Casimir bounds for spins 1/2 on a triangle between two hexagons

All 15 sites have spin s = 1/2. H = Σ J Sᵢ·Sⱼ over 24 bonds:
J = 3 on 1–2, 1–6, 2–3, 3–4, 4–5, 5–6, 7–8, 7–12, 8–9, 9–10, 10–11, 11–12
J = 1 on 1–3, 1–5, 2–13, 3–5, 4–14, 6–15, 7–9, 7–11, 8–13, 9–11, 10–14, 12–15
Bound E₀, the lowest of its 32,768 energies, by splitting H into solvable pieces.

Bounds are rounded outwards (lower ones down, upper ones up). Gaps, the slack and its shares come from the printed numbers.

If H is a sum of pieces, E₀ is at least the sum of their lowest eigenvalues. S(A) sums the spins on the sites A, so S(A)² = Σ s(s+1) + 2Σ Sᵢ·Sⱼ. Two such spins of sizes a and b, coupled to c (written a ⊗ b → c), have S(A)·S(B) = [c(c+1) − a(a+1) − b(b+1)]/2. Images are under the 12 symmetries generated by (2 6)(3 5)(8 12)(9 11)(13 15), (1 3)(4 6)(7 9)(10 12)(14 15) and (1 7)(2 8)(3 9)(4 10)(5 11)(6 12).

Minimizing each bond, E₀ ≥ −12×3×(1/2)×(1/2 + 1) − 12×(1/2)×(1/2 + 1) = −36. That would need S₁·S(2,3,5,6) = −4×0.75 = −3, below its minimum −1.5.

A star is a site with some of its neighbours. A linear program shares the couplings among stars:
  0.5 S₁·S(2,3,5,6) ≥ −0.5×(1/2)×(2 + 1) = −0.75 [6 images]
  S₂·S(1,3,13) ≥ −(1/2)×(3/2 + 1) = −1.25 [6 images]
  1.5 S₁·S(2,6) ≥ −1.5×(1/2)×(1 + 1) = −1.5; likewise S₃·S(2,4), S₅·S(4,6), S₇·S(8,12), S₉·S(8,10) and S₁₁·S(10,12)
Pairs in several pieces get their full J: 1.5 + 1 + 0.5 = 3 on 1–2; 2×0.5 = 1 on 1–3 (and pairs equivalent by symmetry). So E₀ ≥ −6×0.75 − 6×1.25 − 6×1.5 = −21. No weights do better: ⟨Sᵢ·Sⱼ⟩ = −0.5 on 1–2, 1–6, 2–3, 3–4, 4–5, 5–6, 7–8, 7–12, 8–9, 9–10, 10–11, 11–12; −0.25 on 1–3, 1–5, 2–13, 3–5, 4–14, 6–15, 7–9, 7–11, 8–13, 9–11, 10–14, 12–15 obeys all such inequalities at this energy. But it makes S(1,2,3)² = 2.25 + 2×(−2×0.5 − 0.25) = −0.25, below its minimum 0.75.

Adding triangles:
  S₂·S(1,3,13) ≥ −(1/2)×(3/2 + 1) = −1.25 [6 images]
  S(1,2,3)² ≥ (1/2)×(3/2) = 0.75; likewise S(1,5,6)², S(3,4,5)², S(7,8,9)², S(7,11,12)² and S(9,10,11)²
  −S₁·S₃ ≥ −(1/2)×(1/2) = −0.25; likewise S₁·S₅, S₃·S₅, S₇·S₉, S₇·S₁₁ and S₉·S₁₁
Pairs in several pieces get their full J: 2 + 1 = 3 on 1–2; 2 − 1 = 1 on 1–3 (and pairs equivalent by symmetry). Subtract the squares' s(s+1) terms, 18×0.75 = 13.5. So E₀ ≥ −6×1.25 + 6×0.75 − 6×0.25 − 13.5 = −18. Bicliques such as S(1,3)·S(2,5) gain nothing.

Any state's mean energy bounds E₀ from above. A collinear state with 2, 4, 6, 8, 10, 12 down frustrates 1–3, 1–5, 3–5, 7–9, 7–11, 9–11 and gives −12×0.75 − 6×0.25 + 6×0.25 = −9. In a coupled state Sᵢ acts as gᵢS(A) (projection theorem), with g = 1 at first. Joining A to B adds the energy K times the product S(A)·S(B), where K = Σ J gᵢgⱼ over the bonds between them:
  Align S(1,5) to 1: g = 1/2, inner bonds 1×0.25 = 0.25.
  Align S(2,4) to 1: g = 1/2.
  Align S(7,9) to 1: g = 1/2, inner bonds 1×0.25 = 0.25.
  Align S(10,12) to 1: g = 1/2.
  S(2,4) with S₃, 1 ⊗ 1/2 → 1/2: product (0.75 − 2 − 0.75)/2 = −1, K = 2×3×(1/2) = 3, energy −3; g scales by (2 − 1)/0.75 = 4/3 and −1/3.
  S(2,3,4) with S₆, 1/2 ⊗ 1/2 → 1: product (2 − 0.75 − 0.75)/2 = 0.25, K = 0, energy 0; g scales by 1/2 and 1/2.
  S₁₃ with S₁₄, 1/2 ⊗ 1/2 → 0: product (0 − 0.75 − 0.75)/2 = −0.75, K = 0, energy 0.
  S(7,9) with S₈, 1 ⊗ 1/2 → 1/2: product (0.75 − 2 − 0.75)/2 = −1, K = 2×3×(1/2) = 3, energy −3; g scales by (2 − 1)/0.75 = 4/3 and −1/3.
  S(1,5) with S(2,3,4,6), 1 ⊗ 1 → 0: product (0 − 2 − 2)/2 = −2, K = 2×3×(1/3)×(1/2) + 2×1×(−1/6)×(1/2) + 2×3×(1/2)×(1/2) = 7/3, energy −14/3.
  S(7,8,9) with S(10,12), 1/2 ⊗ 1 → 1/2: product (0.75 − 0.75 − 2)/2 = −1, K = 2×3×(1/2)×(2/3) = 2, energy −2; g scales by (0.75 − 1)/0.75 = −1/3 and 4/3.
  S(7,8,9,10,12) with S₁₁, 1/2 ⊗ 1/2 → 0: product (0 − 0.75 − 0.75)/2 = −0.75, K = 2×1×(−2/9) + 2×3×(2/3) = 32/9, energy −8/3.
So E₀ ≤ 2×0.25 − 2×3 − 14/3 − 2 − 8/3 = −89/6, with S = 1/2 carried by S₁₅.

method | certified E₀ | relative gap to −16.182
24 bonds | ≥ −36.000 | 122%
+ 93 stars | ≥ −21.000 | 30%
+ 8 triangles | ≥ −18.000 | 11%
+ 6 bicliques | ≥ −18.000 | 11%
+ mixtures of S(A)², S(B)², S(A)·S(B) on pairs, ≤ 6 connected sites, stars or bicliques (<0.1 s) | ≥ −18.000 | 11%
SDP, ⟨O†O⟩ ≥ 0 for O linear in the spins (15 moments, <0.1 s) | ≥ −27.001 | 67%
SDP, O quadratic (401 moments, 0.4 s) | ≥ −16.305 | 0.76%
collinear | ≤ −9.000 | 44%
coupled | ≤ −14.833 | 8.3%
matrix-product state (69 multiplets kept, S = 3/2, 0.7 s) | ≤ −16.182 | 0

Uncertified ⟨Sᵢ·Sⱼ⟩, averaged over images, in the matrix-product state (coupled state in brackets): −0.450 (−0.444) on 1–2, 0.194 (0.194) on 1–3, −0.192 (0.000) on 2–13. The last split's slack, −16.182 + 18 = 1.818, divides among its pieces by how far their means in that state (from unrounded correlations) exceed their minima:
piece | mean | minimum | share with images
S₂·S(1,3,13) | −1.092 | −1.25 | 52%
S(1,2,3)² | 0.839 | 0.75 | 29%
−S₁·S₃ | −0.194 | −0.25 | 18%
Rounding makes the shares total 99%.